The order of 2 forms of HNP⁺, by two-sided energy bounds

A. HNP⁺ is linear, in the order H–N–P along z. It has N–H = 1.02 Å and N–P = 1.47 Å. Its state is the lowest ¹A₁ in C₂v, from 5σ² 6σ² 7σ² 2π⁴.
B. HPN⁺ is linear, in the order H–P–N along z. It has P–H = 1.44 Å and P–N = 1.49 Å. Its state is the lowest ¹A₁ in C₂v, from 5σ² 6σ² 7σ² 2π⁴.

At each geometry Ĥ is the Coulomb Hamiltonian of 10 electrons (12 more are frozen) in 9 orbitals: the highest occupied orbitals of restricted Hartree–Fock in cc-pVTZ, and the virtual combinations that complete the STO-3G space by largest overlap. Its rounded integrals define a finite-basis problem, not the continuum one. Bound the energy differences, in mEh, from k Lanczos steps on each Hartree–Fock (HF) determinant. Bounds are rounded outwards. Widths are taken from the printed bounds; other table entries, intermediate steps and diagnostics use unrounded values.

As exceptions, Ritz differences, bounds on differences and percentages based on them come from bounds that are already rounded. The percentage after “at least” is rounded down.

Count each spectrum from its own HF energy (−395.500 Eh for A), so that the first Lanczos element is a₁ = 0. Later diagonal elements are a_k, and off-diagonal ones b_k. β is the second level rounded down, proved by an untimed Cholesky factorization of the whole matrix with its lowest state lifted. Percentages are the largest uncertified weights of excitations.
form | HF energy | states | second level | β | largest part of b₁² | b₁ | a₂ | b₂
A | 0 | 1436 | 92% 2π → 3π | 156 | 30% 2π² → 3π² | 452.53 | 1942.93 | 1023.27
B | 174.0757 | 1436 | 91% 2π → 3π | 121 | 36% 2π² → 3π² | 488.20 | 1721.85 | 938.15

The lowest Ritz value U is an upper bound, and Temple's U − σ²/(β − U) a lower one. Lehmann's, the best from the same moments, is the lowest level after adding the diagonal element that makes β an eigenvalue. Take k = 2. For A, U = 1942.93/2 − √(1942.93²/4 + 452.53²) ≈ −100.23, with the residual σ = 1023.27×100.23/√(452.53² + 100.23²) = 221.28, so Temple gives −100.23 − 221.28²/256.23 ≈ −291.4. Lehmann's extra element is 156 + 1023.27²/(1942.93 − 156 + 452.53²/156) = 493.8, which gives −255.6. For B, U = 1721.85/2 − √(1721.85²/4 + 488.20²) ≈ −128.79, with the residual σ = 938.15×128.79/√(488.20² + 128.79²) = 239.30, so Temple gives −128.79 − 239.30²/249.79 ≈ −358.1. Lehmann's extra element is 121 + 938.15²/(1721.85 − 121 + 488.20²/121) = 367.5, which gives −316.8.

To enclose the difference between B and A (uncertified, 136.3), start from that of the HF energies, add a bound on the first one's correlation energy, and subtract the opposite bound on the second's. The correlation energies shown use Lehmann's bound:
k | ms | correlation, A | correlation, B | Ritz difference (no bound) | Temple | Lehmann | width/difference
1 | 4 | [−1312.8, 0] | [−1969.8, 0] | 174.1 | [−1795.8, 1486.9] | [−1795.8, 1486.9] | 24
2 | 7 | [−255.6, −100.2] | [−316.8, −128.7] | 145.6 | [−83.9, 336.8] | [−42.6, 301.0] | 2.5
3 | 11 | [−161.8, −117.1] | [−198.9, −153.0] | 138.18 | [72.7, 205.6] | [92.2, 182.9] | 0.67
4 | 15 | [−139.6, −122.8] | [−176.1, −159.5] | 137.38 | [108.4, 167.0] | [120.7, 154.2] | 0.25
6 | 22 | [−128.6, −126.0] | [−166.7, −163.1] | 136.98 | [129.0, 141.6] | [133.3, 139.6] | 0.046
8 | 30 | [−127.11, −126.70] | [−165.10, −164.32] | 136.46 | [134.28, 137.29] | [135.67, 136.87] | 0.0088
10 | 37 | [−126.913, −126.846] | [−164.75, −164.60] | 136.32 | [136.011, 136.461] | [136.171, 136.389] | 0.0016

Against the uncertified −126.86 and −164.66, the printed upper bounds at k = 4 are off by 4.06 and 5.16, which cancel to 1.1 in their difference. In the enclosure they add, along with Lehmann's 12.74 and 11.44, to 33.4 before its own rounding. The first row to prove that B lies above A is k = 3. Correlation within this space lowers the difference by at least 21%.

form | largest weights (uncertified) | correlation, k = 10 | above A | kJ/mol | CCSD(T), kJ/mol
A | 91% RHF and 5.0% 2π² → 3π² | [−126.913, −126.846] | 0 | 0 | 0
B | 87% RHF and 6.5% 2π² → 3π² | [−164.75, −164.60] | [136.171, 136.389] | [357.51, 358.09] | 367.3

No other symmetry of the same spin in this space falls below these bounds. The last column, uncertified, correlates the valence electrons in all of cc-pVTZ. It puts B 2.7% above the middle of its interval.